Boundary terms in a cluster bound for the ionic t–V model on a chain with triangles, four-rings and four sites per cell at n = 1/2

Spinless fermions move on an infinite one-dimensional lattice with sites A, B, C and D in each cell. Each cell's bonds, with the far end's cell offset in brackets, are of four types:
  α: A–B
  β: A–D, A–D(1)
  γ: C–D, D–C(1)
  δ: C–C(1)
Coordination numbers are 3 for A, 1 for B, and 4 for C and D.

  H = Σ_bonds [−t T_ij + V q_i q_j] + Σ_sites ε q_i,

with T_ij = c†_i c_j + h.c. and q_i = n_i − ½. Here t = 1 and V = 3; ε = 0.25 on A; ε = −0.25 on B, C and D. There are n = 1/2 fermions per site, or 2 per cell, and e is the ground-state energy per site.

Take the cluster A0 A1 B1 C1 D1 A2 C2 D2 C3, with sites numbered 1 to 9 in that order. Sites are named by position, so B1 is site B of cell 1. Which equalities between the means of equivalent operators raise its lower bound on e most, starting from equal weights?

Bounds are rounded outwards (lower ones down, upper ones up). Gaps and percentages come from the printed numbers.

Averaging a ground state over the lattice's symmetries keeps its energy and gives equivalent terms equal means. So if a cluster operator h has the same total coefficient, for each type of term, as one cell of H − μ Σ q_i, then 4e = ⟨h⟩, which is at least the lowest level λ of h over all sectors of particle number. Each bound has its own best μ, and a cluster's means refer to a mixture of the lowest states of h with the right density. The cluster has the bonds α 23, β 15 25 28 68, γ 45 57 78 89, δ 47 79. Equal weights give
  h = −T_23 − 0.5(T_15 + T_25 + T_28 + T_45 + T_47 + T_57 + T_68 + T_78 + T_79 + T_89) + 3 q_2 q_3 + 1.5(q_1 q_5 + q_2 q_5 + q_2 q_8 + q_4 q_5 + q_4 q_7 + q_5 q_7 + q_6 q_8 + q_7 q_8 + q_7 q_9 + q_8 q_9) + (1/12)(q_1 + q_2 + q_6) − 0.25 q_3 − (1/12)(q_4 + q_7 + q_9) − 0.125(q_5 + q_8) − μ[(1/3)(q_1 + q_2 + q_4 + q_6 + q_7 + q_9) + q_3 + 0.5(q_5 + q_8)],
and e ≥ −1.3236 at μ ≈ −0.13. The largest sector has 126 states. Some of the means that should agree are (uncertified)
  q_1 −0.203, q_2 −0.155;
  q_4 −0.237, q_7 0.026;
  T_15 0.758, T_25 0.163;
  q_1 q_5 −0.204, q_2 q_5 −0.076;
  T_45 0.360, T_57 0.165;
  q_4 q_5 −0.093, q_5 q_7 −0.013.

Upper bounds come from trial states. Uncorrelated sites, filled at random so as to minimize just the on-site terms, have energy −0.1875. A Hartree–Fock state with about equal densities on equivalent sites gives e ≤ −1.1115. Matrix-product states of bond dimension 16 and 40 give e ≤ −1.1381 and −1.1383. A gap is the distance from a lower bound to −1.1383, relative to the energy −0.1875 + 1.1383 = 0.9508 gained over the uncorrelated sites.

If operators F and G are equivalent in the lattice, a multiple of F − G may be added to h, and the best one forces ⟨F⟩ = ⟨G⟩. Below, operators are averaged over the permutations generated by (1 6)(4 9)(5 8). For the five types of operator whose means disagree most, among simple ones on up to three orbitals, imposing just the most violated relation gives
  T_15 − T_25, with mean 0.595: e ≥ −1.2400;
  q_7 − q_4, with mean 0.263: e ≥ −1.3172;
  T_45 − T_57, with mean 0.195: e ≥ −1.3161;
  q_7 T_25 − q_4 T_15, with mean 0.178: e ≥ −1.3163;
  T_24 − T_17, with mean 0.175: e ≥ −1.3143.
Each step below makes such trials and keeps the best, reoptimizing all coefficients. An arrow is a translation, and ~ another symmetry.
step | F | G | their sites | ⟨F⟩, ⟨G⟩ before | both after | lower bound | its rise as a share of the starting gap
1 | T_15 | T_25 | A0 D1 ~ A1 D1 | 0.758, 0.163 | 0.340 | −1.2400 | 45%
2 | T_45 | T_57 | C1 D1 ~ D1 C2 | 0.443, 0.170 | 0.294 | −1.2278 | 6.6%
3 | q_2 T_45 | q_1 T_57 | A1 C1 D1 ~ A0 D1 C2 | −0.009, −0.118 | −0.008 | −1.2147 | 7.1%
4 | q_2 q_5 | q_1 q_5 | A1 D1 ~ A0 D1 | −0.115, −0.185 | −0.137 | −1.1945 | 11%
5 | q_4 T_17 | q_7 T_24 | C1 A0 C2 ~ C2 A1 C1 | 0.095, 0.004 | 0.018 | −1.1869 | 4.1%
6 | q_2 T_14 | q_1 T_27 | A1 A0 C1 ~ A0 A1 C2 | 0.050, 0.002 | 0.014 | −1.1840 | 1.6%
7 | q_2 T_47 | q_1 T_47 | A1 C1 C2 ~ A0 C1 C2 | −0.085, −0.136 | −0.064 | −1.1813 | 1.5%
8 | q_2 q_4 | q_1 q_7 | A1 C1 ~ A0 C2 | 0.058, 0.019 | 0.043 | −1.1793 | 1.1%
9 | T_17 | T_24 | A0 C2 ~ A1 C1 | −0.010, −0.079 | −0.058 | −1.1778 | 0.8%
10 | q_7 | q_4 | C2 → C1 | −0.050, −0.113 | −0.066 | −1.1771 | 0.4%
11 | q_7 T_14 | q_4 T_27 | C2 A0 C1 ~ C1 A1 C2 | 0.023, 0.013 | 0.015 | −1.1768 | 0.2%
12 | q_2 q_7 | q_1 q_4 | A1 C2 → A0 C1 | 0.054, 0.030 | 0.053 | −1.1766 | 0.1%

At step 4 the largest mismatch, 0.102 between q_7 and q_4, would have gained 0.0012, against 0.0202 for the one kept. Steps 3, 5, 6, 7, 8, 9, 11 and 12 bring in operators that h did not contain. Rounded to three decimals, the final certificate, at μ = −0.411, adds to h
  0.678(T_15 − T_25) + 0.737(T_45 − T_57) + 0.493(q_2 T_45 − q_1 T_57) + 2.718(q_2 q_5 − q_1 q_5) + 0.414(q_4 T_17 − q_7 T_24) + 0.513(q_2 T_14 − q_1 T_27) + 0.44(q_2 T_47 − q_1 T_47) + 0.433(q_2 q_4 − q_1 q_7) + 0.257(T_17 − T_24) + 0.092(q_7 − q_4) + 0.324(q_7 T_14 − q_4 T_27) + 0.082(q_2 q_7 − q_1 q_4).
With 0, 1, 2, … fermions the lowest levels are about 3.93, −1.34, −4.29, −4.706, −4.706, −4.706, −4.58, −4.23, −0.62, 5.07. The proved minimum gives e ≥ −4.7062/4 ≥ −1.1766.

Optimizing the weights of H's terms imposes 6 relations and gives −1.1927. Whole families add to that:
family | more relations | lower bound | share of that gap closed
+ q_k T_ij | 14 | −1.1772 | 28%
+ T_ij | 2 | −1.1860 | 12%
+ q_k q_i q_j | 4 | −1.1894 | 6.1%
+ q_i q_j | 2 | −1.1919 | 1.5%
+ the families on up to two orbitals together | 4 | −1.1853 | 14%
+ the families on up to three orbitals together | 22 | −1.1752 | 32%
The single families' largest mismatches at the optimized weights are q_1 T_45 0.046 against q_2 T_57 −0.031; T_27 −0.003 against T_14 −0.199; q_2 q_5 q_7 0.016 against q_1 q_4 q_5 0.001; q_2 q_7 0.053 against q_1 q_4 0.039.
The last row took 0.4 s from a warm start, and the twelve chosen relations reach 99.1% of its gain over their starting point.

The gap 0.0369 of the best bound splits among the terms of H by the difference of their uncertified means:
term | coefficient per site | mean in the bound | in the best trial state | part of the gap
q_i on A | 0.0625 | −0.0891 | −0.2597 | −0.0107
q_i on B | −0.0625 | 0.0816 | 0.2422 | −0.0100
q_i on C | −0.0625 | −0.0637 | −0.2171 | 0.0096
q_i on D | −0.0625 | 0.0712 | 0.2346 | −0.0102
T_ij on α bonds | −0.25 | 0.6720 | 0.7287 | −0.0142
q_i q_j on α bonds | 0.75 | −0.2153 | −0.2224 | −0.0053
T_ij on β bonds | −0.5 | 0.2938 | 0.2264 | 0.0337
q_i q_j on β bonds | 1.5 | −0.1375 | −0.1118 | 0.0386
T_ij on γ bonds | −0.5 | 0.3605 | 0.4687 | −0.0541
q_i q_j on γ bonds | 1.5 | −0.0852 | −0.1243 | −0.0587
T_ij on δ bonds | −0.25 | 0.5215 | 0.2869 | 0.0587
q_i q_j on δ bonds | 0.75 | −0.0574 | 0.0221 | 0.0596
These approximate parts add up to 0.0370.

Result: −1.1752 ≤ e ≤ −1.1383, a gap of 3.9%. The lower bound comes from adding the families on up to three orbitals together, by a separate certificate that is not shown. The best mean-field energy found, −1.1115, is too high by 0.0268 to 0.0637.